Conditions for an energy difference from 2-RDM bounds: 8 electrons in 6 orbitals of cysteine

Cysteine (C₃H₇NO₂S, SMILES SCC(N)C(=O)O, with its heavy atoms numbered from the left). Bond lengths in Å: S–C2 1.82; S–H8 1.33. We keep 8 electrons in 6 localized RHF/6-31G orbitals, and freeze the other 56. Filled in the mean field: 1 = σ(S–H8), 2 = σ(S–C2), 3 = sp(S), 4 = p(S). Empty: 5 = σ*(S–C2), 6 = σ*(S–H8).

H = Σ h_pq E_pq + ½ Σ (pq|rs)(E_pq E_rs − δ_qr E_ps), where E_pq = a_p†a_q + b_p†b_q, and a and b annihilate up and down electrons. Our bounds are for this finite model, defined by these rounded integrals, with h_pq = h_qp, (pq|rs) = (qp|rs) = (rs|pq) and all others zero. Repulsion integrals under 12 were replaced by their mean field. All energies are in millihartree.
h11 = −3471, h22 = −3412, h33 = −3478, h44 = −3168, h55 = −2653, h66 = −2708, h12 = −177, h13 = −229, h14 = −1, h15 = −38, h16 = −344, h23 = −213, h24 = −1, h25 = −377, h26 = −36, h35 = −94, h36 = −71, h56 = 3
(11|11) = 608, (11|22) = 350, (11|33) = 368, (11|44) = 391, (11|55) = 338, (11|66) = 542, (22|22) = 582, (22|33) = 364, (22|44) = 383, (22|55) = 514, (22|66) = 343, (33|33) = 575, (33|44) = 456, (33|55) = 372, (33|66) = 385, (44|44) = 469, (44|55) = 367, (44|66) = 380, (55|55) = 501, (55|66) = 332, (66|66) = 529
(12|12) = 15, (13|13) = 23, (14|14) = 27, (15|15) = 16, (16|16) = 140, (23|23) = 24, (24|24) = 24, (25|25) = 131, (26|26) = 14, (34|34) = 82, (35|35) = 43, (36|36) = 47, (45|45) = 18, (46|46) = 20, (56|56) = 15
(11|12) = 17, (11|13) = 33, (11|16) = −50, (11|25) = 68, (11|26) = 27, (11|36) = 63, (11|56) = 13, (22|12) = 22, (22|15) = 27, (22|16) = 61, (22|23) = 35, (22|25) = −38, (22|35) = 58, (22|56) = 13, (33|15) = −16, (33|16) = 92, (33|25) = 94, (33|26) = −17, (33|35) = −18, (33|36) = −25, (33|56) = −27, (44|12) = 12, (44|13) = 21, (44|16) = 74, (44|23) = 19, (44|25) = 76, (44|35) = 12, (55|15) = 18, (55|16) = 60, (55|23) = 17, (55|25) = −50, (55|35) = 39, (66|13) = 16, (66|16) = −58, (66|25) = 66, (66|26) = 18, (66|36) = 42
(12|15) = 14, (12|26) = 12, (12|56) = 12, (13|16) = 16, (13|35) = −15, (13|36) = 28, (14|34) = 24, (14|46) = 20, (15|56) = 13, (16|25) = 25, (16|36) = −16, (23|25) = 13, (23|35) = 29, (23|36) = −16, (24|34) = 21, (24|45) = 19, (25|35) = −12, (26|56) = 13, (34|45) = 15, (34|46) = 16, (35|36) = −20

Let Δ be the energy of the lowest doublet with 9 electrons less that of the lowest singlet with 8, which is the energy of attaching an electron within these orbitals. The difference of two lower bounds only estimates Δ. A rigorous window takes each lower bound against the other state's upper bound, so its width is the sum of the two gaps. Which conditions narrow it? The variational 2-RDM (two-electron reduced density matrix) lower bound, or bootstrap, is a semidefinite program. Its unknowns are the one- and two-body moments (expectation values), and it minimizes ⟨H⟩ under conditions that the true state meets. The moments that it finds, the minimizer, need not be those of any state. They can be taken real, and averaged over spin rotations. For an open shell, averaging over rotations makes the program smaller but the bound weaker. We start with the sum rules ⟨N⟩ = 8, ⟨E_pq N⟩ = 8⟨E_pq⟩ and ⟨S²⟩ = 0 for the singlet, or ⟨N⟩ = 9, ⟨E_pq N⟩ = 9⟨E_pq⟩ and ⟨S²⟩ = ¾ for the doublet, and with ⟨O†O⟩ ≥ 0 for every O that removes two electrons (the P condition), adds two (Q) or moves one (G). At each step we try further conditions, going on to larger ones, up to a limit, if none gains much. We shortlist them by their results, and from that list keep for both states the cheapest that narrows the window at least nine tenths as much as the best. Where a cost differs between the states we give the larger.

For orbital 1, say, α1 = a1†a1, β1 = b1†b1, α1′ = 1 − α1, n1 = E11, m1 = 2 − n1, q1 = n1 − 1, S1 is its spin, and z1, s1 and d1 project on zero, single and double occupation. Numbers are computed in floating point unless they are called proved. Proved bounds are rounded outwards. Unproved energies and gains can be off by 1 in their last digit, as we round them so that they add up. Working uses the printed numbers, an expectation value given without working uses the unrounded moments, and a 0 may be a small number rounded.

The upper bounds come from trial states. Their main configurations are given as the number of electrons in each orbital, with their weights rounded down.
With 8 electrons, the lowest singlet eigenvector is at −16000.851, with 222200 97.2%, 022202 1.0%, 202220 1.0%, 121202 0.14%, 211220 0.10%, 220202 0.09%.
With 9 electrons, the lowest doublet eigenvector is at −15684.847, with 222210 86.9%, 222201 9.4%, 022212 0.84%, 122211 0.83%, 212220 0.83%, 221220 0.33%.
They put Δ at 316.004.

Step 1. P, Q and G leave gaps of 0.879 and 1.503. So the difference of the two lower bounds has an error of −0.624, and the window on Δ has width 2.382.

We look at the singlet. We show a few of the moments, rounded, in units of 10⁻⁴. We mostly pick ones that differ a lot from the trial state's, or that a test below depends on.
moment | meaning | trial state | minimizer
m1m2 | holes in σ(S–H8) times holes in σ(S–C2) | 15 | 108
m1n5 | holes in σ(S–H8) times electrons in σ*(S–C2) | 19 | 128
m2n6 | holes in σ(S–C2) times electrons in σ*(S–H8) | 18 | 127
n5n6 | electrons in σ*(S–C2) times electrons in σ*(S–H8) | 20 | 153
E21² | a pair from σ(S–H8) to σ(S–C2) | 30 | 80
E51² | a pair from σ(S–H8) to σ*(S–C2) | −164 | −407
E62² | a pair from σ(S–C2) to σ*(S–H8) | −133 | −362
Against the trial state, the minimizer changes the terms of H that move no electrons by +1.49. Among the others, it saves most on moving a pair from σ(S–H8) to σ*(S–C2) (−0.39), then a pair from σ(S–C2) to σ*(S–H8) (−0.32), then two electrons from σ(S–H8) and σ(S–C2) to σ*(S–C2) and σ*(S–H8) (−0.31).
With K = n5 + n6 electrons excited, ⟨K(K − 1)⟩/⟨K⟩ would be 1 for double excitations alone. It is 1.02 in the trial state and 1.50 in the minimizer, whose excitations come in larger bunches.

To find the numbered tests, we scan thousands of simple inequalities at the minimizer, and pick a few that it breaks, favouring short ones with a large estimated gain.

Erdahl's T2 condition is ⟨O†O + OO†⟩ ≥ 0 for any sum O of products of a creator followed by two annihilators. The three-body terms cancel.
(1) This tests the amplitude for moving a pair from σ(S–H8) to σ(S–C2) with the T2 operators u = b1†a2a5, v = b5†a5a6 and w = b2†a1a5, writing (u,v) for ⟨u†v + vu†⟩.
(u,u) = ⟨β1′α2α5 + β1α2′α5′⟩ = ⟨½ m2 − ¼ m1m2 + ¼ m1n5 − ¼ m2n5 + ⅓ S1·S2 + ⅓ S1·S5 + ⅓ S2·S5⟩ = ½(236) − ¼(108) + ¼(128) − ¼(465) + ⅓(−5) + ⅓(2) + ⅓(−4) ≈ 4.4
(v,v) = ⟨α5β5′α6 + α5′β5α6′⟩ = ⟨½ n5 − d5 + ⅔ S5·S6⟩ = ½(279) − 134 + ⅔(−6) = 1.5
(w,w) = ⟨α1β2′α5 + α1′β2α5′⟩ = ⟨½ m1 − ¼ m1m2 − ¼ m1n5 + ¼ m2n5 + ⅓ S1·S2 + ⅓ S1·S5 + ⅓ S2·S5⟩ = ½(246) − ¼(108) − ¼(128) + ¼(465) + ⅓(−5) + ⅓(2) + ⅓(−4) ≈ 178
(u,v) = ⟨a6†b1†b5a2⟩ = ⟨⅙ E12E65 + ⅓ E62E15⟩ = ⅙(−4) + ⅓(−3) ≈ −1.7
(u,w) = ⟨−a2†b2†b1a1⟩ = ⟨−½ E21²⟩ = −½(80) = −40
(v,w) = ⟨a6†b2†b5a1⟩ = ⟨⅙ E21E65 + ⅓ E61E25⟩ = ⅙(−91) + ⅓(123) ≈ 25.8
For O = 4u − 4v + w, (O,O) = 16(4.4) + 16(1.5) + 178 − 32(−1.7) + 8(−40) − 8(25.8) ≈ −200, which is impossible. The trial state gives 29.4.

We look at the doublet.
moment | meaning | trial state | minimizer
z2 | σ(S–C2) empty | 9 | 18
S2·S5 | spin correlation of σ(S–C2) and σ*(S–C2) | −4 | −8
S2·S6 | spin correlation of σ(S–C2) and σ*(S–H8) | 2 | −14
S5·S6 | spin correlation of σ*(S–C2) and σ*(S–H8) | −40 | −22
E61² | a pair from σ(S–H8) to σ*(S–H8) | −1739 | −1807
Against the trial state, the minimizer changes the terms of H that move no electrons by +2.11. Among the others, it saves most on moving a pair from σ(S–H8) to σ*(S–H8) (−0.96), then an electron from σ(S–H8) to σ*(S–H8) (−0.54), then two electrons from σ(S–H8) and σ(S–C2) to σ*(S–C2) and σ*(S–H8) (−0.52).

(2) This tests the amplitude for moving an electron from σ(S–C2) to σ*(S–C2) with the T2 operators u = b2†a2a5, v = b2†a2a6 and w = b5†a2a5.
(u,u) = ⟨α2β2′α5 + α2′β2α5′⟩ = ⟨½ m2 − z2 + ⅔ S2·S5⟩ = 43
(v,v) = ⟨α2β2′α6 + α2′β2α6′⟩ = ⟨½ m2 − z2 + ⅔ S2·S6⟩ = 38
(w,w) = ⟨α2α5β5′ + α2′α5′β5⟩ = ⟨½ s5 + ⅔ S2·S5⟩ = 4458
(u,v) = ⟨−a6†a5α2′ + a6†a5β2′⟩ = ⟨⅙ E65m2 − ⅓ E62E25⟩ = 5
(u,w) = ⟨b5†b2α2′ − b5†b2α5⟩ = ⟨−½ E52n5 + ½ E52m2⟩ = −450
(v,w) = ⟨−a6†b5†b2a5⟩ = ⟨−⅙ E62 − ⅙ E62q5 − ⅓ E52E65⟩ = −131
For O = 9u + 2v + w, (O,O) = 81(43) + 4(38) + 4458 + 36(5) + 18(−450) + 4(−131) = −351, which is impossible. The trial state gives 465. Mixing in 351/816 ≈ 43% of the trial state would repair it, so alone it can close at most that much of the gap.

T1 is like T2, but for products of three annihilators. Braces limit O to some orbitals. Three sets in braces give the orbitals for each of O's three factors. We can ask that a few orbitals have a positive reduced density matrix, with only the electron numbers and spins that the other orbitals can complete. Its higher moments are new unknowns, shared with any other condition on those orbitals.
A condition's cost is its number of Lagrange multipliers: one for an equation or inequality, and r(r + 1)/2 for each spin block with r rows, which makes 2034 for P, Q and G. Its gain is the rise in the bound when we add it and solve again.
To search for good orbitals for a type of condition, we estimate the gains of many choices for one state, solve with up to three of the most promising, and list the best for that state. Other candidates may just take the orbitals of a numbered test. In all we solve with 14 conditions, and list 8.
condition | cost | singlet's gain | doublet's gain | error | width
(1) alone | 1 | 0.059 | 0.000 | −0.683 | 2.323
(2) alone | 1 | 0.000 | 0.027 | −0.597 | 2.355
(1) with any coefficients | 6 | 0.063 | 0.000 | −0.687 | 2.319
density matrix of {1,5,6} | 91 | 0.184 | 0.648 | −0.160 | 1.550
T1 on {1,3,5,6} | 220 | 0.151 | 0.313 | −0.462 | 1.918
T2 on {1,2,5,6}†{5}{1,2,6} | 378 | 0.129 | 0.206 | −0.547 | 2.047
T2 on {2,5,6} | 423 | 0.042 | 0.130 | −0.536 | 2.210
T1 on {5,6}{1,2,6}{2,3,5,6} | 423 | 0.210 | 0.599 | −0.235 | 1.573
We keep the density matrix of {1,5,6}, and the gaps become 0.695 and 0.855.

Step 2. The doublet has the larger gap.
moment | meaning | trial state | minimizer
n6 | electrons in σ*(S–H8) | 1307 | 1345
S2·S6 | spin correlation of σ(S–C2) and σ*(S–H8) | 2 | −7
S5·S6 | spin correlation of σ*(S–C2) and σ*(S–H8) | −40 | −28
E52² | a pair from σ(S–C2) to σ*(S–C2) | −173 | −201
E61E52 | electrons from σ(S–H8) to σ*(S–H8) and from σ(S–C2) to σ*(S–C2) | −373 | −441

The negative eigenvalues of the whole T1 matrix, over spin orbitals, add up to −99 in those units, with most weight on products of the orbitals 266 (21%), 255 (16%), 155 (16%) and 166 (12%). Those of T2 add up to −397, led by 2†25 (10%), 6†55 (6%), 1†26 (5%) and 6†56 (5%).

Doublet or quartet limits O to that spin.
We solve with 10 conditions, and list 5.
condition | cost | singlet's gain | doublet's gain | error | width
quartet T2 on {2,5,6} | 45 | 0.002 | 0.055 | −0.107 | 1.493
T2 on {2,3,5}†{2}{5,6} | 99 | 0.000 | 0.039 | −0.121 | 1.511
T1 on {5,6}{1,5,6}{3,5,6} | 115 | 0.000 | 0.025 | −0.135 | 1.525
T1 on {2,3,5,6} | 220 | 0.068 | 0.057 | −0.171 | 1.425
density matrices of {1,2,5}, {2,3,5} and {2,5,6} | 273 | 0.152 | 0.344 | +0.032 | 1.054
We keep the density matrices of {1,2,5}, {2,3,5} and {2,5,6}, and the gaps become 0.543 and 0.511.

Step 3. The singlet has the larger gap. The unit is now 10⁻⁵.
moment | meaning | trial state | minimizer
z4 | p(S) empty | 44 | 61
m1n5 | holes in σ(S–H8) times electrons in σ*(S–C2) | 193 | 406
n5n6 | electrons in σ*(S–C2) times electrons in σ*(S–H8) | 203 | 553
S4·S5 | spin correlation of p(S) and σ*(S–C2) | 0 | −5
E51E62 | electrons from σ(S–H8) to σ*(S–C2) and from σ(S–C2) to σ*(S–H8) | 2117 | 1101

(3) An odd number of electrons in σ*(S–C2) leaves a net spin. With Y = n5 − 1 and T = 2 S4 + S5, Y + 2Tz is odd, so its square is at least 1, and averaging over rotations gives 3Y² + 4T² ≥ 3.
⟨Y²⟩ = ⟨1 − n5 + 2 d5⟩ = 100000 − 2789 + 2(1311) = 99833
⟨T²⟩ = ⟨3 s4 + ¾ s5 + 4 S4·S5⟩ = 3(1) + ¾(168) + 4(−5) = 109
⟨3Y² + 4T² − 3⟩ = 3(99833) + 4(109) − 300000 = −65, which is impossible. The trial state gives 0.1.

(4) This tests the amplitude for moving an electron from σ(S–H8) to σ(S–C2) with the T2 operators u = b4†b1a4 and v = b4†b2a4.
(u,u) = ⟨β1α4β4′ + β1′α4′β4⟩ = ⟨½ m4 − z4 − ⅔ S1·S4⟩ = ½(124) − 61 − ⅔(3) = −1, which is already impossible
(v,v) = ⟨β2α4β4′ + β2′α4′β4⟩ = ⟨½ m4 − z4 − ⅔ S2·S4⟩ = ½(124) − 61 − ⅔(1) ≈ 0.3
(u,v) = ⟨−b2†b1α4′ + b2†b1β4′⟩ = ⟨−⅙ E21m4 + ⅓ E24E41⟩ = −⅙(26) + ⅓(−1) ≈ −4.7
For O = u + v, (O,O) = −1 + 0.3 + 2(−4.7) = −10.1, which is impossible. The trial state gives 0.

We solve with 26 conditions, and list 11. From a long list like this one we also drop some at random, but never the best of all for that state.
condition | cost | singlet's gain | doublet's gain | error | width
T2 on {4}†{4}{1,2} | 13 | 0.002 | 0.000 | +0.030 | 1.052
density matrix of {4,5} | 15 | 0.001 | 0.000 | +0.031 | 1.053
(3) for every choice of orbitals | 30 | 0.001 | 0.000 | +0.031 | 1.053
T1 on {1,3,6} | 37 | 0.000 | 0.000 | +0.032 | 1.054
density matrix of {1,4,5} | 91 | 0.041 | 0.012 | +0.003 | 1.001
density matrix of {1,2,4} | 91 | 0.039 | 0.004 | −0.003 | 1.011
quartet T2 on {1,2,3,6} | 300 | 0.066 | 0.000 | −0.034 | 0.988
quartet T2 on {1,3,5,6} | 300 | 0.053 | 0.082 | +0.061 | 0.919
density matrices of {1,2,4}, {1,4,5}, {1,4,6} and {3,4,5} | 364 | 0.043 | 0.015 | +0.004 | 0.996
T2 on {3,5,6}†{1,3}{5,6} | 378 | 0.020 | 0.000 | +0.012 | 1.034
T1 on {1,2,3,5,6} | 875 | 0.151 | 0.090 | −0.029 | 0.813
We keep T1 on {1,2,3,5,6}, and the gaps become 0.392 and 0.421.

Step 4. The doublet has the larger gap.
moment | meaning | trial state | minimizer
n6 | electrons in σ*(S–H8) | 13068 | 13410
s5 | σ*(S–C2) singly occupied | 89077 | 88820
z4 | p(S) empty | 36 | 51
S4·S5 | spin correlation of p(S) and σ*(S–C2) | 0 | 9
E52² | a pair from σ(S–C2) to σ*(S–C2) | −1728 | −1890

(5) The spin of σ*(S–C2) can couple to p(S) only while that holds one electron, and S4·S5 is −¾ in a singlet and ¼ in a triplet. So S4·S5 ≤ ¼ s4.
⟨¼ s4 − S4·S5⟩ = ¼(1) − 9 = −8.75, which is impossible. The trial state gives 0.

T2′ extends T2 by letting each of its two squares add its own single annihilators, on any of the same orbitals, to O.
We solve with 15 conditions, and list 9.
condition | cost | singlet's gain | doublet's gain | error | width
(5) alone | 1 | 0.000 | 0.002 | −0.027 | 0.811
density matrix of {4,5} | 15 | 0.000 | 0.002 | −0.027 | 0.811
T1 on {1,2,3,4} | 220 | 0.000 | 0.000 | −0.029 | 0.813
density matrices of {1,4,5}, {2,4,5} and {3,4,5} | 273 | 0.036 | 0.017 | −0.048 | 0.760
quartet T2 on {1,3,5,6} | 300 | 0.021 | 0.049 | −0.001 | 0.743
density matrices of {1,2,4}, {1,4,5}, {1,4,6} and {4,5,6} | 364 | 0.047 | 0.023 | −0.053 | 0.743
T1 on {1,2,3,4,6} | 875 | 0.032 | 0.028 | −0.033 | 0.753
density matrices of {1,3,5,6} and {2,3,5,6} | 1014 | 0.213 | 0.348 | +0.106 | 0.252
T2′ on {1,2,3,5}†{1,5,6}{2,5,6} | 2511 | 0.117 | 0.164 | +0.018 | 0.532
We keep the density matrices of {1,3,5,6} and {2,3,5,6}, and the gaps become 0.179 and 0.073. The window is narrower, but the two errors cancel less well than before.

For comparison, P, Q and G would leave 0.313 and 0.533 with all of T1 at a cost of 2695, or 0.006 and 0.019 with all of T2′ at a cost of 30201.

For the member of the multiplet with Sz = S, which S₊ annihilates, instead of the average over rotations, P, Q and G alone would cost 5772 and leave an energy gap of 0.025 for the doublet.

For the conditions that we kept, the Lagrange multipliers write H as a constant plus terms with nonnegative expectation values (a sum-of-squares certificate, too long to print). Rounding them and the trial states, checking in exact arithmetic and rounding the result outwards proves −16001.030 ≤ E(singlet) ≤ −16000.850 and −15684.921 ≤ E(doublet) ≤ −15684.846.
So 315.929 ≤ Δ ≤ 316.184.